Bounds on the lowest ²A₁ and ⁴A₁ levels of BH₃⁵⁺ (triangle with a long tail, R = 1.25 bohr)

Three electrons move in the continuum around fixed nuclei: H(1), H(2) and H(3) form an equilateral triangle of side R, and B is a distance 2R beyond H(3), on the line from the triangle's centre, where R = 1.25. In atomic units Ĥ = h₁ + h₂ + h₃ + 1/r₁₂ + 1/r₁₃ + 1/r₂₃, with h = −∇²/2 − 1/r_H(1) − 1/r_H(2) − 1/r_H(3) − 5/r_B. Energies omit the nuclear repulsion, 3·1/1.25 + 5/2.5 + 2·5/3.637 ≈ 7.150. The point group is C2v, with H(1) at (0, 0.63, −2.37), H(2) at (0, −0.63, −2.37), H(3) at (0, 0, −1.29) and B at (0, 0, 1.21). In each of the sectors ²A₁ (totally symmetric) and ⁴A₁, the levels are E₀ ≤ E₁ ≤ …, with each multiplet counted once. Enclose E₀.

Bounds are rounded outwards (lower ones and ρ down, upper ones up). Percentage gaps come from the printed numbers.

The simplest bound unites the centres. With the hydrogen-like g_A = −∇²/2 − 8/r_A, h = (1/8)g_H(1) + (1/8)g_H(2) + (1/8)g_H(3) + (5/8)g_B, so dropping the repulsion and filling each g's shells gives at least −72 for doublets (1s² 2s) and −48 for quartets (1s 2s 2p). The states of h below −1.91 are counted by the eigenvalues above 1 of its Birman–Schwinger kernel. Expanding that in 1540 Sturmians, with a bound on the rest, shows that eigenvalue number 19 is at most 0.957, so there are only 18: 9×a₁ + 4×b₂ + 4×b₁ + a₂. Gaussian orbitals |i⟩ approximate those, and 8×a₁ + 3×b₂ + 3×b₁ + a₂ more allow for correlation. Bounds on their residuals prove h ≥ Σ eᵢ|i⟩⟨i| − 1.91(1 − P), where P projects on all 33. These are the main ones used below, with their radius about the centre of charge, their mean inverse distance from each kind of centre (which shows where they sit) and their e:

orbital | √⟨r²⟩ | ⟨1/r_H(1)⟩ | ⟨1/r_H(3)⟩ | ⟨1/r_B⟩ | e
1a₁ | 1.25 | 0.28 | 0.40 | 5.00 | −13.451
2a₁ | 1.18 | 0.40 | 0.68 | 1.07 | −4.363
1b₂ | 1.57 | 0.28 | 0.40 | 1.25 | −4.062
1b₁ | 1.57 | 0.28 | 0.40 | 1.25 | −4.061
3a₁ | 2.0 | 0.24 | 0.32 | 1.27 | −3.919
4a₁ | 2.0 | 0.93 | 1.18 | 0.50 | −3.823
5a₁ | 2.2 | 0.81 | 0.84 | 0.52 | −2.781
1a₂ | 2.3 | 0.28 | 0.37 | 0.57 | −2.264

Without repulsion a configuration has its bare energy, the sum of its e. Bazley's projection restores part of the repulsion: by Cauchy–Schwarz, 1/r₁₂ is at least the operator that is (Q r₁₂ Q)⁻¹ on a set Q of orbital pairs and 0 elsewhere. One use of it is to split Ĥ into pairs, as half the sum of hᵢ + hⱼ + 2/rᵢⱼ. Each term is then above −16.704 (³A₁) as a triplet and −21.558 (¹A₁) as a singlet. That gives (3/4)(−16.704 − 21.558) ≥ −28.697 for doublets, which have on average 3/2 pairs of each kind, and (3/2)(−16.704) ≥ −25.056 for quartets, whose three pairs are all triplets. With the three projected repulsions kept together, a state with an electron outside P is only known to lie above the other two electrons' bound plus that electron's −1.91. That is a ceiling on the bounds, at −24.130 − 1.91 = −26.040 for doublets and −17.114 − 1.91 = −19.024 for quartets. With all pairs in Q, the sectors with the lowest bounds are:

sector | lowest configuration | bare | configurations | E₀ ≥
²A₁ | (1a₁)² 2a₁ | −13.451 − 13.451 − 4.363 = −31.265 | 3562 | −27.383
²B₂ | (1a₁)² 1b₂ | −13.451 − 13.451 − 4.062 = −30.964 | 2982 | −26.303
²B₁ | (1a₁)² 1b₁ | −13.451 − 13.451 − 4.061 = −30.963 | 2982 | −26.272
²A₂ | (1a₁)² 1a₂ | −13.451 − 13.451 − 2.264 = −29.166 | 2442 | ceiling
⁴A₁ | 1a₁ 2a₁ 3a₁ | −13.451 − 4.363 − 3.919 = −21.733 | 1509 | −19.952
⁴B₂ | 1a₁ 2a₁ 1b₂ | −13.451 − 4.363 − 4.062 = −21.876 | 1379 | −19.745
⁴B₁ | 1a₁ 2a₁ 1b₁ | −13.451 − 4.363 − 4.061 = −21.875 | 1379 | −19.743
⁴A₂ | 1a₁ 1b₂ 1b₁ | −13.451 − 4.062 − 4.061 = −21.574 | 1189 | ceiling

The next bare energies in ²A₁ are (1a₁)² 3a₁ at −30.821, (1a₁)² 4a₁ at −30.725 and (1a₁)² 5a₁ at −29.683. The next bare energies in ⁴A₁ are 1a₁ 2a₁ 4a₁ at −21.637, 1a₁ 3a₁ 4a₁ at −21.193 and 1a₁ 2a₁ 5a₁ at −20.595. With Q limited to pairs of the lowest orbitals (45 s in all), the ceiling and the first two levels' bounds are:

orbitals | ²A₁ ceiling | E₀ ≥ | E₁ ≥ | ⁴A₁ ceiling | E₀ ≥ | E₁ ≥
2 | −26.506 | −28.516 | −28.420 | −19.424 | −21.195 | −21.017
3 | −26.504 | −28.514 | −28.418 | −19.423 | −21.195 | −21.017
4 | −26.502 | −28.512 | −28.416 | −19.281 | −21.195 | −21.017
6 | −26.458 | −27.812 | −27.330 | −19.044 | −20.077 | −19.916
9 | −26.452 | −27.801 | −27.142 | −19.043 | −20.035 | −19.817
13 | −26.445 | −27.792 | −27.128 | −19.038 | −20.024 | −19.813
18 | −26.435 | −27.782 | −27.115 | −19.038 | −20.019 | −19.788
25 | −26.361 | −27.705 | −27.020 | −19.030 | −19.981 | −19.751
33 | −26.040 | −27.383 | −26.668 | −19.024 | −19.952 | −19.712

For a normalized ψ of K symmetrized correlated Gaussians, λ = ⟨Ĥ⟩ is an upper bound and r = (Ĥ − λ)ψ is the residual. If λ < ρ ≤ E₁, then (Ĥ − E₀)(Ĥ − ρ) ≥ 0, which gives Temple's E₀ ≥ λ − ‖r‖²/(ρ − λ). Even with half its kinetic energy, h is certified to stay above −30. So with T the electrons' kinetic energy and any s > 0, Ĥ + c ≥ (T + s)/2 for c = 90 + s/2. Dividing the product by Ĥ + c discounts the residual's short wavelengths, and gives the weighted bound E₀ ≥ λ − μ(ρ + c)/(ρ − λ) for a certified μ ≥ 2⟨r|(T + s)⁻¹|r⟩. Both norms are rounded up far enough to cover the rounding of λ.

²A₁ has ρ = −26.668, s = 20 and c = 100:

K | λ | ‖r‖² | μ | Temple's bound | weighted bound | seconds
4 | −26.945 | 188 | 0.298 | −705.7 | −105.837 | 0.2
8 | −27.091 | 106 | 0.117 | −277.7 | −47.375 | 0.4
16 | −27.146 | 78.6 | 0.0586 | −191.6 | −36.137 | 1.1
32 | −27.172 | 36.7 | 0.0128 | −100.0 | −29.035 | 3.1
64 | −27.178 | 26.2 | 0.00361 | −78.6 | −27.698 | 12
128 | −27.1800 | 11.2 | 0.000574 | −49.1 | −27.2623 | 53
256 | −27.1802 | 6.93 | 9.12×10⁻⁵ | −40.8 | −27.1933 | 220

In the last row ρ − λ = 0.5122, so the weighted bound subtracts 9.12×10⁻⁵·73.332/0.5122 ≤ 0.0131.

⁴A₁ has ρ = −19.712, s = 20 and c = 100:

K | λ | ‖r‖² | μ | Temple's bound | weighted bound | seconds
4 | −19.747 | 89.2 | 0.111 | −2568.4 | −274.375 | 0.3
8 | −19.833 | 63.5 | 0.0739 | −544.7 | −68.869 | 0.4
16 | −19.891 | 61.2 | 0.0507 | −361.8 | −42.632 | 1.0
32 | −19.921 | 36.5 | 0.0180 | −194.6 | −26.836 | 3.4
64 | −19.932 | 21.5 | 0.00600 | −117.7 | −22.122 | 13
128 | −19.935 | 12.2 | 0.00178 | −74.7 | −20.576 | 50
256 | −19.935 | 6.04 | 0.000373 | −47.1 | −20.070 | 240

In the last row ρ − λ = 0.223, so the weighted bound subtracts 0.000373·80.288/0.223 ≤ 0.135.

Here are the lower bounds together. In brackets is each one's gap to the best upper bound, relative to the ionization energy (the ion's ground energy, from a separate trial function, less this level's upper bound: −23.932 + 27.180 = 3.248 for ²A₁) and the mean electron repulsion (1.587 for ⁴A₁).

method | ²A₁ | ⁴A₁
united centres | −72 (1380%) | −48 (1768%)
bare | −31.265 (126%) | −21.733 (113%)
pairs | −28.697 (47%) | −25.056 (323%)
Bazley, 33 orbitals | −27.383 (6.2%) | −19.952 (1.1%)
Temple | −40.8 (419%) | −47.1 (1712%)
weighted | −27.1933 (0.40%) | −20.070 (8.5%)
E₀ ∈ | [−27.1933, −27.1802] | [−19.952, −19.935]

⁴A₁ − ²A₁ is in [7.2282, 7.2583], and the first row whose bound on ⁴A₁ proves that order is "bare". Adding at least 7.149 for the centres puts ²A₁ above −20.045, at least 2.427 above separated ground-state B³⁺ + H + H⁺ + H⁺ (at most −(5 − 5/16)² − 1/2 ≤ −22.472, by a screened 1s² trial function). Adding at least 7.149 for the centres puts ⁴A₁ above −12.803, at least 0.697 above separated ground-state B⁴⁺ + H + H + H⁺ (−25/2 − 1/2 − 1/2 = −13.5). The lowest doublet is ²A₁, as the same methods give ²B₂ ≥ −26.303, ²B₁ ≥ −26.272 and at least −26.040 in every other sector. The lowest quartet is ⁴A₁, as the same methods give ⁴B₂ ≥ −19.745, ⁴B₁ ≥ −19.743 and at least −19.024 in every other sector. The last trial functions have these means, which are not bounds (Σ runs over the electrons or their pairs, and equivalent centres are averaged):

state | kinetic energy | r₁₂ | Σ1/rᵢⱼ | Σ1/r_H(1) | Σ1/r_H(3) | Σ1/r_B
²A₁ | 23.049 | 2.17 | 3.539 | 1.520 | 2.030 | 9.740
⁴A₁ | 15.764 | 2.47 | 1.587 | 1.683 | 2.131 | 6.358